From DQ towards DQG, one inequality at a time: phenylacetylene (C₈H₆), (8e, 8o)

The model geometry is planar C2v, with these bond lengths in Å: C1–C2 1.20; C2–C3 1.42; C3–C4, C3–C8 1.39; C4–C5, C7–C8 1.38; C5–C6, C6–C7 1.39; C1–H1 1.05; C4–H2, C8–H6 1.08; C5–H3, C7–H5 1.08; C6–H4 1.08. Angles: C2–C1–H1 180°, C1–C2–C3 180°, C8–C3–C4 120°, C5–C4–C3 120°, H2–C4–C3 119°, H3–C5–C4 120°. H is the Coulomb Hamiltonian of 8 electrons in the 8 natural orbitals of a ¹A₁ CASSCF/6-31G solution, with 23 inner orbitals (13 a₁, 1 a₂, 2 b₁, 7 b₂) kept full. This finite model is defined by its integrals in double precision, and its lower bounds say nothing about the continuum.

Orbitals (C2v labels; main atomic weights):
1 (a₁): σ(C2–C3); C3 2p 39%, C2 2p 30%, C2 2s 20%
2 (a₁): σ(C1–C2); C1 2p 30%, C2 2s 26%, C2 2p 22%
3 (b₁): π(C1–C2); C1 2p 51%, C2 2p 48%
4 (b₂): in-plane π(C1–C2); C1 2p 50%, C2 2p 49%
5 (b₂): in-plane π*(C1–C2); C1/C2 2p 98%
6 (b₁): π*(C1–C2); C1 2p 49%, C2 2p 47%
7 (a₁): σ*(C1–C2, C2–C3); C2 2s 50%, C1 2s 21%
8 (a₁): σ*(C1–C2, C2–C3); C2 2p 42%, C1 2s 19%, C3 2p 18%

The determinant Φ with occupations |22220000⟩ lies at −306.2708 hartree. E is H's lowest singlet eigenvalue, in millihartree (mEh) from there, and −E will be called the correlation energy. Starting from the DQ lower bound, how much does each short violated inequality of type G buy?

Energy bounds are rounded outwards (lower ones down, upper ones up). The gaps and percentages that follow come from the printed numbers.

⟨H⟩ is linear in the one- and two-electron density matrices (the moments), so its minimum under conditions that every state obeys is a lower bound, here certified in interval arithmetic. The minimizing moments are called the optimum. With annihilators a, occupations n = a†a and their total N, ⟨B†B⟩ ≥ 0 for any linear combination B of monomials aa (D), a†a† (Q) or a†a (G). The moments are spin-invariant, and obey the sum rules ⟨X(N − 8)⟩ = ⟨XS_z⟩ = 0 for X = 1 or a†a.

Full CI (492 ¹A₁ functions) gives a state Ψ with the leading weights |22220000⟩ 0.925, |22111100⟩ 0.018, |22202000⟩ 0.016, |22020200⟩ 0.015, |21211010⟩ 0.0049, |21120110⟩ 0.0048 and occupations 1.984, 1.983, 1.939, 1.937, 0.063, 0.061, 0.022, 0.012. Ψ proves E ≤ −126.51 and is numerically exact, so a lower bound's gap to that is its own slack. DQ gives E ≥ −715.7, a gap of 466% of the correlation energy, and DQG gives E ≥ −140.06 (11%, in 0.1 s). Each step below finds a few monomials that expose a violation in the last optimum, imposes the condition on all their combinations (a small block of its matrix), and minimizes again. Progress is given as a share of the way from DQ to DQG. Moments are uncertified, and those of the DQ optimum include the occupations 1.847, 1.781, 1.779, 1.779, 0.221, 0.221, 0.206, 0.165.

Step 1. The optimum violates G on orbitals 1 [σ(C2–C3)] and 2 [σ(C1–C2)]. For B = a†₁↑a₂↓, B†B = (1−n₁↑)n₂↓ = n₂↓ − n₁↑n₂↓ has the mean 0.008 in Ψ, but −0.086 in that optimum. Then E ≥ −713.4, up by 2.3, and 0.4% of the way.

Step 2. The optimum violates G on orbitals 3 [π(C1–C2)], 4 [in-plane π(C1–C2)], 5 [in-plane π*(C1–C2)] and 6 [π*(C1–C2)]. Take B₁ = a†₆↓a₃↓, B₂ = a†₅↓a₄↓ and B₃ = a†₃↑a₆↑.
rounded mean of | Ψ | after step 1
B₁†B₁ = n₃↓(1−n₆↓) = n₃↓ − n₃↓n₆↓ | 0.967 | 0.888
B₂†B₂ = n₄↓(1−n₅↓) = n₄↓ − n₄↓n₅↓ | 0.966 | 0.888
B₃†B₃ = (1−n₃↑)n₆↑ = n₆↑ − n₃↑n₆↑ | 0.028 | 0.108
B₁†B₂ = a†₃↓a₆↓a†₅↓a₄↓ = −a†₃↓a†₅↓a₆↓a₄↓ | 0.022 | 0.000
B₁†B₃ = a†₃↓a₆↓a†₃↑a₆↑ = a†₃↑a†₃↓a₆↓a₆↑ | −0.124 | −0.341
B₂†B₃ = a†₄↓a₅↓a†₃↑a₆↑ = −a†₃↑a†₄↓a₆↑a₅↓ | −0.079 | −0.359
For B = B₁ + B₂ + 2B₃, the last column gives ⟨B†B⟩ = 0.888 + 0.888 + 4×0.108 + 2×0.000 − 4×0.341 − 4×0.359 = −0.592, against 1.277 in Ψ. Then E ≥ −686.8, up by 26.6, and 5.0% of the way.

Step 3. The optimum violates G on orbitals 3 [π(C1–C2)], 4 [in-plane π(C1–C2)], 5 [in-plane π*(C1–C2)] and 6 [π*(C1–C2)]. Take B₁ = a†₅↑a₄↑, B₂ = a†₃↑a₆↑ and B₃ = a†₄↓a₅↓.
rounded mean of | Ψ | after step 2
B₁†B₁ = n₄↑(1−n₅↑) = n₄↑ − n₄↑n₅↑ | 0.966 | 0.875
B₂†B₂ = (1−n₃↑)n₆↑ = n₆↑ − n₃↑n₆↑ | 0.028 | 0.131
B₃†B₃ = (1−n₄↓)n₅↓ = n₅↓ − n₄↓n₅↓ | 0.029 | 0.125
B₁†B₂ = a†₄↑a₅↑a†₃↑a₆↑ = −a†₃↑a†₄↑a₆↑a₅↑ | −0.047 | −0.354
B₁†B₃ = a†₄↑a₅↑a†₄↓a₅↓ = a†₄↑a†₄↓a₅↓a₅↑ | −0.128 | −0.379
B₂†B₃ = a†₆↑a₃↑a†₄↓a₅↓ = −a†₄↓a†₆↑a₅↓a₃↑ | 0.013 | −0.012
For B = B₁ + B₂ + B₃, the last column gives ⟨B†B⟩ = 0.875 + 0.131 + 0.125 − 2×0.354 − 2×0.379 − 2×0.012 = −0.359, against 0.699 in Ψ. Then E ≥ −658.8, up by 28.0, and 9.9% of the way.

Step 4. The optimum violates G on orbitals 2 [σ(C1–C2)], 3 [π(C1–C2)], 4 [in-plane π(C1–C2)], 5 [in-plane π*(C1–C2)], 6 [π*(C1–C2)] and 7 [σ*(C1–C2, C2–C3)]. Take B₁ = a†₅↑a₄↑, B₂ = a†₃↓a₆↓ and B₃ = a†₂↑a₇↑.
rounded mean of | Ψ | after step 3
B₁†B₁ = n₄↑(1−n₅↑) = n₄↑ − n₄↑n₅↑ | 0.966 | 0.891
B₂†B₂ = (1−n₃↓)n₆↓ = n₆↓ − n₃↓n₆↓ | 0.028 | 0.139
B₃†B₃ = (1−n₂↑)n₇↑ = n₇↑ − n₂↑n₇↑ | 0.006 | 0.087
B₁†B₂ = a†₄↑a₅↑a†₃↓a₆↓ = −a†₃↓a†₄↑a₆↓a₅↑ | −0.079 | −0.294
B₁†B₃ = a†₄↑a₅↑a†₂↑a₇↑ = −a†₂↑a†₄↑a₇↑a₅↑ | 0.018 | 0.270
B₂†B₃ = a†₆↓a₃↓a†₂↑a₇↑ = −a†₂↑a†₆↓a₇↑a₃↓ | −0.006 | 0.054
For B = B₁ + 2B₂ − 2B₃, the last column gives ⟨B†B⟩ = 0.891 + 4×0.139 + 4×0.087 − 4×0.294 − 4×0.270 − 8×0.054 = −0.893, against 0.762 in Ψ. Then E ≥ −645.1, up by 13.7, and 12% of the way.

Step 5. The optimum violates G on orbitals 2 [σ(C1–C2)], 3 [π(C1–C2)], 6 [π*(C1–C2)] and 7 [σ*(C1–C2, C2–C3)]. Take B₁ = a†₆↑a₃↑, B₂ = a†₆↓a₃↓ and B₃ = a†₂↑a₇↑.
rounded mean of | Ψ | after step 4
B₁†B₁ = n₃↑(1−n₆↑) = n₃↑ − n₃↑n₆↑ | 0.967 | 0.871
B₂†B₂ = n₃↓(1−n₆↓) = n₃↓ − n₃↓n₆↓ | 0.967 | 0.871
B₃†B₃ = (1−n₂↑)n₇↑ = n₇↑ − n₂↑n₇↑ | 0.006 | 0.089
B₁†B₂ = a†₃↑a₆↑a†₆↓a₃↓ = −a†₃↑a†₆↓a₆↑a₃↓ | 0.009 | 0.006
B₁†B₃ = a†₃↑a₆↑a†₂↑a₇↑ = −a†₂↑a†₃↑a₇↑a₆↑ | 0.018 | 0.325
B₂†B₃ = a†₃↓a₆↓a†₂↑a₇↑ = −a†₂↑a†₃↓a₇↑a₆↓ | 0.042 | 0.316
For B = B₁ + B₂ − 2B₃, the last column gives ⟨B†B⟩ = 0.871 + 0.871 + 4×0.089 + 2×0.006 − 4×0.325 − 4×0.316 = −0.454, against 1.736 in Ψ. Then E ≥ −623.6, up by 21.5, and 16% of the way.

Step 6. The optimum violates G on orbitals 2 [σ(C1–C2)], 4 [in-plane π(C1–C2)], 5 [in-plane π*(C1–C2)] and 7 [σ*(C1–C2, C2–C3)]. Take B₁ = a†₄↑a₂↓ and B₂ = a†₅↑a₇↓.
rounded mean of | Ψ | after step 5
B₁†B₁ = n₂↓(1−n₄↑) = n₂↓ − n₂↓n₄↑ | 0.028 | −0.002
B₂†B₂ = (1−n₅↑)n₇↓ = n₇↓ − n₅↑n₇↓ | 0.008 | −0.004
B₁†B₂ = a†₂↓a₄↑a†₅↑a₇↓ = a†₂↓a†₅↑a₇↓a₄↑ | 0.006 | −0.044
The last column's −0.004 for B₂ is already impossible, and the cross term makes it worse. For B = B₁ + B₂, ⟨B†B⟩ = −0.002 − 0.004 − 2×0.044 = −0.094, against 0.048 in Ψ. Then E ≥ −620.5, up by 3.1, and 17% of the way.

Step 7. The optimum violates G on orbitals 3 [π(C1–C2)], 4 [in-plane π(C1–C2)], 5 [in-plane π*(C1–C2)] and 6 [π*(C1–C2)]. Take B₁ = a†₆↑a₃↑, B₂ = a†₆↓a₃↓ and B₃ = a†₄↑a₅↑.
rounded mean of | Ψ | after step 6
B₁†B₁ = n₃↑(1−n₆↑) = n₃↑ − n₃↑n₆↑ | 0.967 | 0.864
B₂†B₂ = n₃↓(1−n₆↓) = n₃↓ − n₃↓n₆↓ | 0.967 | 0.864
B₃†B₃ = (1−n₄↑)n₅↑ = n₅↑ − n₄↑n₅↑ | 0.029 | 0.094
B₁†B₂ = a†₃↑a₆↑a†₆↓a₃↓ = −a†₃↑a†₆↓a₆↑a₃↓ | 0.009 | 0.012
B₁†B₃ = a†₃↑a₆↑a†₄↑a₅↑ = −a†₃↑a†₄↑a₆↑a₅↑ | −0.047 | −0.270
B₂†B₃ = a†₃↓a₆↓a†₄↑a₅↑ = −a†₃↓a†₄↑a₆↓a₅↑ | −0.079 | −0.260
For B = B₁ + B₂ + 3B₃, the last column gives ⟨B†B⟩ = 0.864 + 0.864 + 9×0.094 + 2×0.012 − 6×0.270 − 6×0.260 = −0.582, against 1.457 in Ψ. Then E ≥ −615.6, up by 4.9, and 17% of the way.

Step 8. The optimum violates G on orbitals 1 [σ(C2–C3)] and 4 [in-plane π(C1–C2)]. For B = a†₁↑a₄↓, B†B = (1−n₁↑)n₄↓ = n₄↓ − n₁↑n₄↓ has the mean 0.007 in Ψ, but −0.020 in that optimum. Then E ≥ −615.3, up by 0.3, and 17% of the way.

Step 9. The optimum violates G on orbitals 7, 8 [σ*(C1–C2, C2–C3)]. Take B₁ = a†₇↑a₈↑ and B₂ = a†₇↓a₈↓.
rounded mean of | Ψ | after step 8
B₁†B₁ = (1−n₇↑)n₈↑ = n₈↑ − n₇↑n₈↑ | 0.006 | 0.001
B₂†B₂ = (1−n₇↓)n₈↓ = n₈↓ − n₇↓n₈↓ | 0.006 | 0.001
B₁†B₂ = a†₈↑a₇↑a†₇↓a₈↓ = −a†₇↓a†₈↑a₈↓a₇↑ | 0.001 | −0.024
In the last column the cross term's size exceeds the Cauchy–Schwarz limit √(0.001×0.001) = 0.001. For B = B₁ + B₂, ⟨B†B⟩ = 0.001 + 0.001 − 2×0.024 = −0.046, against 0.014 in Ψ. Then E ≥ −614.8, up by 0.5, and 18% of the way.

Step 10. The optimum violates G on orbitals 1 [σ(C2–C3)], 3 [π(C1–C2)], 6 [π*(C1–C2)] and 8 [σ*(C1–C2, C2–C3)]. Take B₁ = a†₆↓a₃↓, B₂ = a†₃↑a₆↑ and B₃ = a†₁↑a₈↑.
rounded mean of | Ψ | after step 9
B₁†B₁ = n₃↓(1−n₆↓) = n₃↓ − n₃↓n₆↓ | 0.967 | 0.879
B₂†B₂ = (1−n₃↑)n₆↑ = n₆↑ − n₃↑n₆↑ | 0.028 | 0.121
B₃†B₃ = (1−n₁↑)n₈↑ = n₈↑ − n₁↑n₈↑ | 0.004 | 0.081
B₁†B₂ = a†₃↓a₆↓a†₃↑a₆↑ = a†₃↑a†₃↓a₆↓a₆↑ | −0.124 | −0.244
B₁†B₃ = a†₃↓a₆↓a†₁↑a₈↑ = −a†₁↑a†₃↓a₈↑a₆↓ | 0.019 | 0.207
B₂†B₃ = a†₆↑a₃↑a†₁↑a₈↑ = −a†₁↑a†₆↑a₈↑a₃↑ | −0.006 | 0.021
For B = B₁ + 2B₂ − 2B₃, the last column gives ⟨B†B⟩ = 0.879 + 4×0.121 + 4×0.081 − 4×0.244 − 4×0.207 − 8×0.021 = −0.285, against 0.571 in Ψ. Then E ≥ −614.2, up by 0.6, and 18% of the way.

Some later steps, taken in the same way:
step | type | the block's lowest eigenvalue | E ≥ | of the way | gap over −E
15 | G | −0.030 | −606.8 | 19% | 380%
20 | G | −0.014 | −605.1 | 19% | 378%
30 | G | −0.012 | −600.6 | 20% | 375%
40 | G | −0.016 | −595.4 | 21% | 371%

At step 10, withdrawing the block of step 1, 2, 3, 4, 5, 6, 7, 8, 9 or 10 would cost under 0.1, 8.3, 26.7, 19.6, 22.0, 4.1, 5.0, 0.4, 0.6 or 0.6 mEh. After step 40, the whole matrix still has an eigenvalue of −1.1 in G.